Several small T2′ blocks in place of one large one

Example 1: phosphorane, in 6-31G

Phosphorane (H₅P, SMILES [PH5]). Its nuclei are fixed at these points, in Å:
P 0 0 0
H2 0 1.487 0
H3 0 0 −1.383
H4 0 −1.487 0
H5 −1.198 0 0.692
H6 1.198 0 0.692
We keep 10 electrons in 18 localized RHF/6-31G orbitals, and freeze 10 core electrons. Filled in Hartree–Fock: 1 = σ(P–H2), 2 = σ(P–H3), 3 = σ(P–H4), 4 = σ(P–H5), 5 = σ(P–H6). Empty: 6 = σ*(H2–P–H4), 7 = σ*(P–H3), 8 = σ*(P–H5), 9 = σ*(P–H6). Outer (empty, and beyond the valence shells): 10–13 = s, px, py, pz on P; 14 = s on H2; 15 = s on H3; 16 = s on H4; 17 = s on H5; 18 = s on H6.

H is the Hamiltonian in these orbitals, defined by its integrals rounded to doubles, and E₀ is its lowest singlet energy, in this finite basis and not the continuum. Energies are in millihartree, measured from the Hartree–Fock energy, rounded to −343.38815 hartree. Hartree–Fock means the solution that our iterations reach, which need not be the lowest. Bounds are proved, rounding errors included, and other numbers are only computed. The bounds are rounded outwards, and the windows between them come from the printed numbers. A solve can stop short of its optimum, usually by under 0.1 millihartree, so two solves of the same program can differ slightly.

A lower bound L comes from a semidefinite program that writes H − L as a sum of squares, plus terms that vanish at this electron number and spin. The P, Q and G conditions supply the squares O†O in which O is a sum of terms a_p a_q (P), of terms a†_p a†_q (Q), or of terms a†_p a_q and a constant (G). The T2′ condition supplies (C + u)†(C + u) + (C + v)(C + v)†, whose three-body parts cancel. Here C is a sum of cubic terms a†_p a_q a_r, and u and v are sums of single annihilators. We use the doublet part of T2′, in which C has spin ½ and is a sum of terms E_pq a_r, where E_pq = a†_p↑ a_q↑ + a†_p↓ a_q↓. The dual program minimizes the energy over one- and two-electron density matrices that give the vanishing terms a zero mean and no allowed square a negative one. No real state need have these relaxed density matrices. A square's mean is a quadratic form in its coefficients, so each condition says that this form's matrix has no negative eigenvalue. To write it, we normal-order the terms with respect to Hartree–Fock, and count distinct products of spin-orbital operators as orthonormal.

An upper bound comes from a trial state, for which we try two or more choices of orbitals and starting point, suggested by a rough solve with T2′, and keep the most promising. Apart from the bound, we compute the state's second-order perturbation correction, from a random sample of its terms if there are too many to sum.

A selected-CI trial state of about 1 million determinants in natural orbitals gives E₀ ≤ −112.9, and second-order perturbation theory would lower its energy by 0.02. P, Q and G give E₀ ≥ −146.6, so the window between the bounds is 33.7 wide.

The whole T2′ matrix has rows for 18³ = 5832 index triples pqr. It gives E₀ ≥ −113.7, a window of 0.8. Diagonalizing a matrix costs the cube of its size, so it can be cheaper to impose positivity on several smaller blocks of it, which may overlap. Each C then holds the triples of one block, with u and v ranging over all orbitals. We count the cost as the sum of the cubes of the blocks' sizes, relative to 5832³. Some blocks are built from these groups of orbitals. A group's change in occupation is the sum of |occupation − Hartree–Fock occupation| over its orbitals.
group | orbitals | change in occupation in the trial state
P–H bonds | 1–5, 7–9 | 0.252
σ(H2–P–H4) | 6 | 0.033
outer(P) | 10–13 | 0.013
outer(H) | 14–18 | 0.016

We first compare some ways to form the blocks. For each block we give its number of triples, and its lowest eigenvalue at the relaxed density matrices of P, Q and G. Eigenvalues are in thousandths. A negative eigenvalue is a violation, and any above −0.05 is shown as 0. In a pattern such as o†oe, the letters say whether p, q and r are occupied (o) or empty (e) in Hartree–Fock, with q and r in either order, and ∗ is any orbital.

(a) One block for each group, holding the triples with p in that group.
P–H bonds: 2592, −23.3; σ(H2–P–H4): 324, −2.3; outer(P): 1296, −0.6; outer(H): 1620, −0.1.
The cost is 0.12, and E₀ ≥ −118.8, a window of 5.9.

(b) One block for each group, holding the triples with at least two indices in that group.
P–H bonds: 2432, −24.4; σ(H2–P–H4): 52, −0.3; outer(P): 736, 0; outer(H): 1100, 0.
The cost is 0.081, and E₀ ≥ −119.8, a window of 6.9.

(c) One block for each group, holding the triples with p and at least one of q and r in that group.
P–H bonds: 1792, −20.2; σ(H2–P–H4): 35, −0.2; outer(P): 512, 0; outer(H): 775, 0.
The cost is 0.032, and E₀ ≥ −127.2, a window of 14.3.

(d) One block for each group, holding the triples with both q and r in that group.
P–H bonds: 1152, −23.2; σ(H2–P–H4): 18, 0; outer(P): 288, 0; outer(H): 450, 0.
The cost is 0.0083, and E₀ ≥ −126.1, a window of 13.2.

(e) One block for each pattern of occupied and empty orbitals.
o†oo: 125, −1.1; o†oe: 650, −6.2; o†ee: 845, −14.2; e†oo: 325, −13.5; e†oe: 1690, −7.4; e†ee: 2197, −4.5.
The cost is 0.082, and E₀ ≥ −128.5, a window of 15.6.

(f) One block for each number of occupied orbitals among q and r.
∗†oo: 450, −13.9; ∗†oe: 2340, −7.8; ∗†ee: 3042, −14.7.
The cost is 0.21, and E₀ ≥ −122.6, a window of 9.7.

Of those with at least four blocks and a cost under 0.2, (a) is the best, so we start from it and merge blocks. Each round tries several pairs, and keeps the merger that gains most. The tables give the merged block's lowest and fifth-lowest eigenvalues, at the relaxed density matrices before the merger. A round's candidates are the mergers that keep the cost under 0.8. If there are more than ten, we find the five lowest eigenvalues for each, and try the seven with the lowest sum and three others at random. We stop once we have 96% of the whole matrix's gain, or when a round has fewer than two candidates.

Round 1, with the blocks B1 = P–H bonds, B2 = σ(H2–P–H4), B3 = outer(P) and B4 = outer(H).
merger | triples | lowest eigenvalue | fifth
B1+B2 | 2916 | −2.2 | −0.8
B1+B3 | 3888 | −0.9 | −0.8
B1+B4 | 4212 | −1.0 | −0.7
B2+B3 | 1620 | −0.2 | 0
B2+B4 | 1944 | −0.2 | −0.1
B3+B4 | 2916 | −0.1 | 0
Gains (here and below, from the unrounded bounds), largest first: B1+B4 2.3, B1+B3 2.1, B1+B2 1.5, B2+B3 0.00, B2+B4 0.00, B3+B4 0.00.
With B1+B4 the cost is 0.39, and E₀ ≥ −116.5, a window of 3.6.

Round 2, with the blocks B1 = P–H bonds + outer(H), B2 = σ(H2–P–H4) and B3 = outer(P).
merger | triples | lowest eigenvalue | fifth
B1+B2 | 4536 | −1.5 | −0.5
B2+B3 | 1620 | −0.1 | 0
Gains, largest first: B1+B2 1.2, B2+B3 0.00.
With B1+B2 the cost is 0.48, and E₀ ≥ −115.3, a window of 2.4.

Leaving aside the mergers that we didn't keep, the choices that nothing as cheap beats are, in order of cost, (d), (b), (a), round 1, round 2 and the whole matrix, whose cost is 1.

Example 2: FeH₄ with its Fe–H2, Fe–H3, Fe–H4 and Fe–H5 bonds stretched to 3.20 Å (singlet), in 6-31G

The definitions and methods carry over from above, with every symbol now referring to this example.

FeH₄, tetrahedral at the metal, with its Fe–H2, Fe–H3, Fe–H4 and Fe–H5 bonds stretched from 1.60 to 3.20 Å. Its nuclei are fixed at these points, in Å:
Fe 0 0 0
H2 1.848 1.848 −1.848
H3 −1.848 −1.848 −1.848
H4 1.848 −1.848 1.848
H5 −1.848 1.848 1.848
We keep 12 electrons in 26 localized RHF/6-31G orbitals, and freeze 18 core electrons. Filled in Hartree–Fock: 1 = dz²(Fe), 2 = dx²−y²(Fe), 3 = σ(Fe–H2), 4 = σ(Fe–H3), 5 = σ(Fe–H4), 6 = σ(Fe–H5). Empty: 7 = σ*(Fe–H2), 8 = σ*(Fe–H3), 9 = σ*(Fe–H4), 10 = σ*(Fe–H5). Outer (empty, and beyond the valence shells): 11–22 = s, px, py, pz, px′, py′, pz′, dxy, dyz, dz², dxz, dx²−y² on Fe; 23 = s on H2; 24 = s on H3; 25 = s on H4; 26 = s on H5.

Energies are in millihartree, measured from the Hartree–Fock energy, rounded to −1263.45213 hartree.

A selected-CI trial state of about 2 million determinants in natural orbitals gives E₀ ≤ −881.7, and second-order perturbation theory would lower its energy by 1.6. P, Q and G give E₀ ≥ −973.3, so the window between the bounds is 91.6 wide.

The whole T2′ matrix has rows for 26³ = 17576 index triples pqr. It gives E₀ ≥ −911.1, a window of 29.4. We count the cost as the sum of the cubes of the blocks' sizes, relative to 17576³. Some blocks are built from these groups of orbitals.
group | orbitals | change in occupation in the trial state
filled(Fe) | 1, 2 | 2.008
Fe–H bonds | 3–10 | 7.784
outer(Fe) | 11–22 | 0.295
outer(H) | 23–26 | 0.059

(a) One block for each group, holding the triples with any index in that group.
filled(Fe): 3752, −28.7; Fe–H bonds: 11744, −146.7; outer(Fe): 14832, −25.1; outer(H): 6928, −1.8.
The cost is 0.97, and E₀ ≥ −916.6, a window of 34.9.

(b) One block for each group, holding the triples with at least two indices in that group.
filled(Fe): 296, −1.0; Fe–H bonds: 3968, −132.3; outer(Fe): 7776, −2.5; outer(H): 1120, 0.
The cost is 0.098, and E₀ ≥ −960.3, a window of 78.6.

(c) One block for each group, holding the triples with p and at least one of q and r in that group.
filled(Fe): 200, 0; Fe–H bonds: 2816, −108.2; outer(Fe): 5760, −1.7; outer(H): 768, 0.
The cost is 0.039, and E₀ ≥ −967.4, a window of 85.7.

(d) One block for each group, holding the triples with one of q and r in that group and the other occupied.
filled(Fe): 520, −3.0; Fe–H bonds: 2080, −104.0; outer(Fe): 3744, −3.6; outer(H): 1248, 0.
The cost is 0.012, and E₀ ≥ −957.3, a window of 75.6.

(e) One block for occupied p and one for empty p.
o†∗∗: 4056, −79.0; e†∗∗: 13520, −83.4.
The cost is 0.47, and E₀ ≥ −943.2, a window of 61.5.

Of those with at least four blocks and a cost under 0.2, (d) is the best, so we start from it and merge blocks.

Round 1, with the blocks B1 = filled(Fe), B2 = Fe–H bonds, B3 = outer(Fe) and B4 = outer(H).
merger | triples | lowest eigenvalue | fifth
B1+B2 | 2184 | −5.1 | −2.6
B1+B3 | 4264 | −3.6 | −3.5
B1+B4 | 1768 | −0.6 | 0
B2+B3 | 5824 | −22.7 | −14.7
B2+B4 | 3328 | −2.6 | −1.8
B3+B4 | 4992 | −0.2 | −0.2
Gains (here and below, from the unrounded bounds), largest first: B2+B3 9.8, B1+B2 6.8, B1+B3 1.1, B2+B4 0.80, B1+B4 0.63, B3+B4 0.03.
With B2+B3 the cost is 0.037, and E₀ ≥ −947.5, a window of 65.8.

Round 2, with the blocks B1 = filled(Fe), B2 = Fe–H bonds + outer(Fe) and B3 = outer(H).
merger | triples | lowest eigenvalue | fifth
B1+B2 | 5928 | −3.8 | −2.9
B1+B3 | 1768 | −0.5 | 0
B2+B3 | 7072 | −1.3 | −1.0
Gains, largest first: B1+B2 7.9, B2+B3 0.65, B1+B3 0.55.
With B1+B2 the cost is 0.039, and E₀ ≥ −939.6, a window of 57.9.

Leaving aside the mergers that we didn't keep, the choices that nothing as cheap beats are, in order of cost, (d), round 1, round 2, (a) and the whole matrix, whose cost is 1.

Example 3: carbonyl sulfide with its C–S bond stretched to 2.05 Å, in 6-31G

The definitions and methods carry over from above, with every symbol now referring to this example.

Carbonyl sulfide (COS, SMILES O=C=S), with its C–S bond stretched from 1.54 to 2.05 Å. Its nuclei are fixed at these points, in Å:
O 0 0 1.94
C 0 0 0.786
S 0 0 −1.264
We keep 16 electrons in 24 localized RHF/6-31G orbitals, and freeze 14 core electrons. Filled in Hartree–Fock: 1 = sp(O), 2 = σ(O–C), 3 = πx(O–C), 4 = πy(O–C), 5 = σ(C–S), 6 = s(S), 7 = px(S), 8 = py(S). Empty: 9 = σ*(O–C), 10 = πx*(O–C), 11 = πy*(O–C), 12 = σ*(C–S). Outer (empty, and beyond the valence shells): 13–16 = s, px, py, pz on O; 17–20 = s, px, py, pz on C; 21–24 = s, px, py, pz on S.

Energies are in millihartree, measured from the Hartree–Fock energy, rounded to −510.11247 hartree.

A selected-CI trial state of about 1 million determinants in localized orbitals gives E₀ ≤ −290.3, and second-order perturbation theory would lower its energy by 1.6. P, Q and G give E₀ ≥ −375.6, so the window between the bounds is 85.3 wide.

The whole T2′ matrix has rows for 24³ = 13824 index triples pqr. It gives E₀ ≥ −296.3, a window of 6.0. We count the cost as the sum of the cubes of the blocks' sizes, relative to 13824³. Some blocks are built from these groups of orbitals.
group | orbitals | change in occupation in the trial state
sp(O) | 1 | 0.020
σ(O–C) | 2, 9 | 0.045
π(O–C) | 3, 4, 10, 11 | 0.316
σ(C–S) | 5, 12 | 0.154
filled(S) | 6–8 | 0.122
outer(heavy atoms) | 13–24 | 0.079

(a) One block for each group, holding the triples with p in that group.
sp(O): 576, −2.7; σ(O–C): 1152, −7.6; π(O–C): 2304, −19.1; σ(C–S): 1152, −21.3; filled(S): 1728, −9.2; outer(heavy atoms): 6912, −4.1.
The cost is 0.13, and E₀ ≥ −357.7, a window of 67.4.

(b) One block for each group, holding the triples with any index in that group.
sp(O): 1657, −7.4; σ(O–C): 3176, −13.4; π(O–C): 5824, −37.5; σ(C–S): 3176, −42.2; filled(S): 4563, −19.0; outer(heavy atoms): 12096, −10.4.
The cost is 0.81, and E₀ ≥ −314.6, a window of 24.3.

(c) One block for each group, holding the triples with p and at least one of q and r in that group.
sp(O): 47, 0; σ(O–C): 184, 0; π(O–C): 704, −10.5; σ(C–S): 184, −6.2; filled(S): 405, −1.1; outer(heavy atoms): 5184, −2.2.
The cost is 0.053, and E₀ ≥ −373.0, a window of 82.7.

(d) One block for each group, holding the triples with one of q and r in that group and the other occupied.
sp(O): 360, −0.9; σ(O–C): 744, −5.0; π(O–C): 1440, −24.6; σ(C–S): 744, −14.6; filled(S): 936, −4.6; outer(heavy atoms): 4608, −4.1.
The cost is 0.039, and E₀ ≥ −359.2, a window of 68.9.

(e) One block for each pattern of occupied and empty orbitals.
o†oo: 512, −8.8; o†oe: 2048, −13.0; o†ee: 2048, −35.4; e†oo: 1024, −17.1; e†oe: 4096, −11.8; e†ee: 4096, −2.1.
The cost is 0.059, and E₀ ≥ −348.0, a window of 57.7.

(f) One block for occupied p and one for empty p.
o†∗∗: 4608, −50.0; e†∗∗: 9216, −33.3.
The cost is 0.33, and E₀ ≥ −316.3, a window of 26.0.

Of those with at least four blocks and a cost under 0.2, (e) is the best, so we start from it and merge blocks.

Round 1, with the blocks B1 = o†oo, B2 = o†oe, B3 = o†ee, B4 = e†oo, B5 = e†oe and B6 = e†ee. We try 10 of the 15 candidates.
merger | triples | lowest eigenvalue | fifth
B1+B2 | 2560 | −12.1 | −5.8
B1+B3 | 2560 | −13.2 | −5.7
B1+B4 | 1536 | −12.6 | −1.9
B1+B5 | 4608 | −8.1 | −6.9
B2+B3 | 4096 | −18.4 | −6.1
B2+B4 | 3072 | −11.3 | −7.1
B2+B5 | 6144 | −12.5 | −6.5
B2+B6 | 6144 | −8.4 | −4.8
B3+B5 | 6144 | −10.6 | −3.6
B4+B5 | 5120 | −14.8 | −3.8
Gains (here and below, from the unrounded bounds), largest first: B4+B5 13.4, B3+B5 12.2, B2+B3 10.8, B2+B5 10.2, B2+B4 6.8, B1+B3 6.2, B1+B5 4.8, B2+B6 4.6, B1+B4 4.5, B1+B2 2.9.
With B4+B5 the cost is 0.083, and E₀ ≥ −334.6, a window of 44.3.

Round 2, with the blocks B1 = o†oo, B2 = o†oe, B3 = o†ee, B4 = e†oo + e†oe and B5 = e†ee.
merger | triples | lowest eigenvalue | fifth
B1+B2 | 2560 | −10.2 | −4.8
B1+B3 | 2560 | −11.9 | −3.2
B1+B4 | 5632 | −12.0 | −7.5
B1+B5 | 4608 | −2.4 | −0.5
B2+B3 | 4096 | −15.8 | −5.8
B2+B4 | 7168 | −12.6 | −8.1
B2+B5 | 6144 | −7.7 | −3.8
B3+B4 | 7168 | −10.1 | −3.2
B3+B5 | 6144 | −7.2 | −0.7
B4+B5 | 9216 | −12.2 | −3.7
Gains, largest first: B2+B4 14.0, B1+B4 12.3, B3+B4 12.2, B2+B3 10.0, B4+B5 6.5, B1+B3 5.0, B3+B5 3.6, B2+B5 3.0, B1+B2 2.4, B1+B5 0.22.
With B2+B4 the cost is 0.17, and E₀ ≥ −320.6, a window of 30.3.

Round 3, with the blocks B1 = o†oo, B2 = o†oe + e†oo + e†oe, B3 = o†ee and B4 = e†ee.
merger | triples | lowest eigenvalue | fifth
B1+B2 | 7680 | −4.8 | −3.8
B1+B3 | 2560 | −4.1 | −1.7
B1+B4 | 4608 | −0.2 | 0
B2+B3 | 9216 | −8.8 | −2.9
B2+B4 | 11264 | −5.2 | −3.6
B3+B4 | 6144 | −2.3 | −0.5
Gains, largest first: B2+B3 11.8, B1+B2 9.8, B2+B4 7.6, B3+B4 2.0, B1+B3 1.9, B1+B4 0.00.
With B2+B3 the cost is 0.32, and E₀ ≥ −308.8, a window of 18.5.

Round 4, with the blocks B1 = o†oo, B2 = o†oe + o†ee + e†oo + e†oe and B3 = e†ee.
merger | triples | lowest eigenvalue | fifth
B1+B2 | 9728 | −4.5 | −3.9
B1+B3 | 4608 | 0 | 0
Gains, largest first: B1+B2 7.5, B1+B3 0.00.
With B1+B2 the cost is 0.37, and E₀ ≥ −301.3, a window of 11.0.

Leaving aside the mergers that we didn't keep, the choices that nothing as cheap beats are, in order of cost, (d), (e), round 1, round 2, round 3, round 4 and the whole matrix, whose cost is 1.

Example 4: methylketene with its C1–C2 bond stretched to 2.00 Å, in the valence orbitals of 6-31G

The definitions and methods carry over from above, with every symbol now referring to this example.

Methylketene (C₃H₄O, SMILES CC=C=O, with its heavy atoms numbered from the left), with its C1–C2 bond stretched from 1.51 to 2.00 Å. Its nuclei are fixed at these points, in Å:
C1 −0.536 1.955 0
C2 0.645 0.341 0
C3 0.213 −0.876 0
O −0.173 −1.976 0
H5 −1.582 1.663 0
H6 −0.341 2.563 0.883
H7 −0.341 2.563 −0.883
H8 1.711 0.505 0
We keep 22 electrons in 20 localized RHF/6-31G valence orbitals, freeze 8 core electrons and leave out everything beyond the span of the intrinsic atomic orbitals (built on a minimal ANO-RCC basis). Filled in Hartree–Fock: 1 = σ(C1–C2), 2 = σ(C1–H5), 3 = σ(C1–H6), 4 = σ(C1–H7), 5 = σ(C2–C3), 6 = πz(C2–C3), 7 = σ(C2–H8), 8 = σ(C3–O), 9 = π(C3–O), 10 = sp(O), 11 = pz(O). Empty: 12 = σ*(C1–C2), 13 = σ*(C1–H5), 14 = σ*(C1–H6), 15 = σ*(C1–H7), 16 = σ*(C2–C3), 17 = πz*(C2–C3), 18 = σ*(C2–H8), 19 = σ*(C3–O), 20 = π*(C3–O).

Energies are in millihartree, measured from the Hartree–Fock energy, rounded to −190.59957 hartree.

A selected-CI trial state of about 1 million determinants in localized orbitals gives E₀ ≤ −270.4, and second-order perturbation theory would lower its energy by 0.37. P, Q and G give E₀ ≥ −352.5, so the window between the bounds is 82.1 wide.

The whole T2′ matrix has rows for 20³ = 8000 index triples pqr. It gives E₀ ≥ −273.7, a window of 3.3. We count the cost as the sum of the cubes of the blocks' sizes, relative to 8000³. Some blocks are built from these groups of orbitals.
group | orbitals | change in occupation in the trial state
σ(C1–C2) | 1, 12 | 0.148
C–H bonds | 2–4, 7, 13–15, 18 | 0.184
σ(C2–C3) | 5, 16 | 0.040
πz(C2–C3) | 6, 17 | 0.137
σ(C3–O) | 8, 19 | 0.041
π(C3–O) | 9, 20 | 0.134
filled(O) | 10, 11 | 0.032

(a) One block for each group, holding the triples with p in that group.
σ(C1–C2): 800, −11.0; C–H bonds: 3200, −21.3; σ(C2–C3): 800, −7.7; πz(C2–C3): 800, −12.7; σ(C3–O): 800, −7.9; π(C3–O): 800, −10.4; filled(O): 800, −3.2.
The cost is 0.070, and E₀ ≥ −319.5, a window of 49.1.

(b) One block for each group, holding the triples with at least two indices in that group.
σ(C1–C2): 224, −5.6; C–H bonds: 2816, −22.2; σ(C2–C3): 224, −5.3; πz(C2–C3): 224, −9.6; σ(C3–O): 224, −2.4; π(C3–O): 224, −2.8; filled(O): 224, 0.
The cost is 0.044, and E₀ ≥ −331.1, a window of 60.7.

(c) One block for each group, holding the triples with p and at least one of q and r in that group.
σ(C1–C2): 152, −3.7; C–H bonds: 2048, −18.1; σ(C2–C3): 152, −2.9; πz(C2–C3): 152, −5.4; σ(C3–O): 152, −0.1; π(C3–O): 152, −1.3; filled(O): 152, 0.
The cost is 0.017, and E₀ ≥ −335.6, a window of 65.2.

(d) One block for each group, holding the triples with one of q and r in that group and the other occupied.
σ(C1–C2): 860, −16.3; C–H bonds: 3200, −18.4; σ(C2–C3): 860, −7.0; πz(C2–C3): 860, −19.1; σ(C3–O): 860, −4.9; π(C3–O): 860, −9.0; filled(O): 800, −3.0.
The cost is 0.071, and E₀ ≥ −318.5, a window of 48.1.

(e) One block for each pattern of occupied and empty orbitals.
o†oo: 1331, −6.6; o†oe: 2178, −15.8; o†ee: 891, −31.0; e†oo: 1089, −25.7; e†oe: 1782, −13.9; e†ee: 729, −4.9.
The cost is 0.040, and E₀ ≥ −310.9, a window of 40.5.

(f) One block for occupied p and one for empty p.
o†∗∗: 4400, −41.5; e†∗∗: 3600, −38.7.
The cost is 0.26, and E₀ ≥ −287.5, a window of 17.1.

Of those with at least four blocks and a cost under 0.2, (e) is the best, so we start from it and merge blocks.

Round 1, with the blocks B1 = o†oo, B2 = o†oe, B3 = o†ee, B4 = e†oo, B5 = e†oe and B6 = e†ee. We try 10 of the 15 candidates.
merger | triples | lowest eigenvalue | fifth
B1+B2 | 3509 | −6.9 | −5.1
B1+B3 | 2222 | −10.3 | −4.1
B1+B4 | 2420 | −10.1 | −3.6
B1+B5 | 3113 | −6.7 | −3.8
B2+B3 | 3069 | −13.1 | −7.3
B2+B5 | 3960 | −9.2 | −6.5
B3+B4 | 1980 | −2.1 | −0.2
B3+B5 | 2673 | −8.6 | −4.3
B4+B5 | 2871 | −13.6 | −6.1
B4+B6 | 1818 | −9.9 | −4.1
Gains (here and below, from the unrounded bounds), largest first: B2+B5 10.2, B4+B5 9.8, B2+B3 9.5, B3+B5 8.6, B1+B4 6.5, B1+B3 4.9, B4+B6 4.3, B1+B2 3.7, B1+B5 3.7, B3+B4 1.0.
With B2+B5 the cost is 0.13, and E₀ ≥ −300.7, a window of 30.3.

Round 2, with the blocks B1 = o†oo, B2 = o†oe + e†oe, B3 = o†ee, B4 = e†oo and B5 = e†ee.
merger | triples | lowest eigenvalue | fifth
B1+B2 | 5291 | −6.2 | −3.9
B1+B3 | 2222 | −7.5 | −3.2
B1+B4 | 2420 | −6.8 | −1.1
B1+B5 | 2060 | −0.2 | 0
B2+B3 | 4851 | −9.3 | −4.3
B2+B4 | 5049 | −8.5 | −3.6
B2+B5 | 4689 | −7.7 | −3.5
B3+B4 | 1980 | −1.2 | −0.1
B3+B5 | 1620 | −2.9 | −1.1
B4+B5 | 1818 | −8.5 | −2.4
Gains, largest first: B2+B4 11.7, B2+B3 11.1, B1+B2 5.6, B2+B5 4.2, B1+B4 4.1, B3+B5 2.8, B1+B3 2.4, B4+B5 2.0, B3+B4 0.54, B1+B5 0.00.
With B2+B4 the cost is 0.26, and E₀ ≥ −289.1, a window of 18.7.

Round 3, with the blocks B1 = o†oo, B2 = o†oe + e†oo + e†oe, B3 = o†ee and B4 = e†ee.
merger | triples | lowest eigenvalue | fifth
B1+B2 | 6380 | −4.4 | −2.3
B1+B3 | 2222 | −2.2 | −0.7
B1+B4 | 2060 | 0 | 0
B2+B3 | 5940 | −4.4 | −2.0
B2+B4 | 5778 | −5.3 | −2.2
B3+B4 | 1620 | −0.7 | −0.3
Gains, largest first: B1+B2 8.2, B2+B3 7.6, B2+B4 3.1, B1+B3 0.89, B3+B4 0.61, B1+B4 0.00.
With B1+B2 the cost is 0.51, and E₀ ≥ −280.8, a window of 10.4.

Round 4, with the blocks B1 = o†oo + o†oe + e†oo + e†oe, B2 = o†ee and B3 = e†ee.
merger | triples | lowest eigenvalue | fifth
B1+B2 | 7271 | −2.8 | −1.4
B1+B3 | 7109 | −3.4 | −1.4
B2+B3 | 1620 | −0.6 | −0.1
Gains, largest first: B1+B2 5.3, B1+B3 2.3, B2+B3 0.42.
With B1+B2 the cost is 0.75, and E₀ ≥ −275.5, a window of 5.1.

Leaving aside the mergers that we didn't keep, the choices that nothing as cheap beats are, in order of cost, (c), (e), round 1, (f), round 3, round 4 and the whole matrix, whose cost is 1.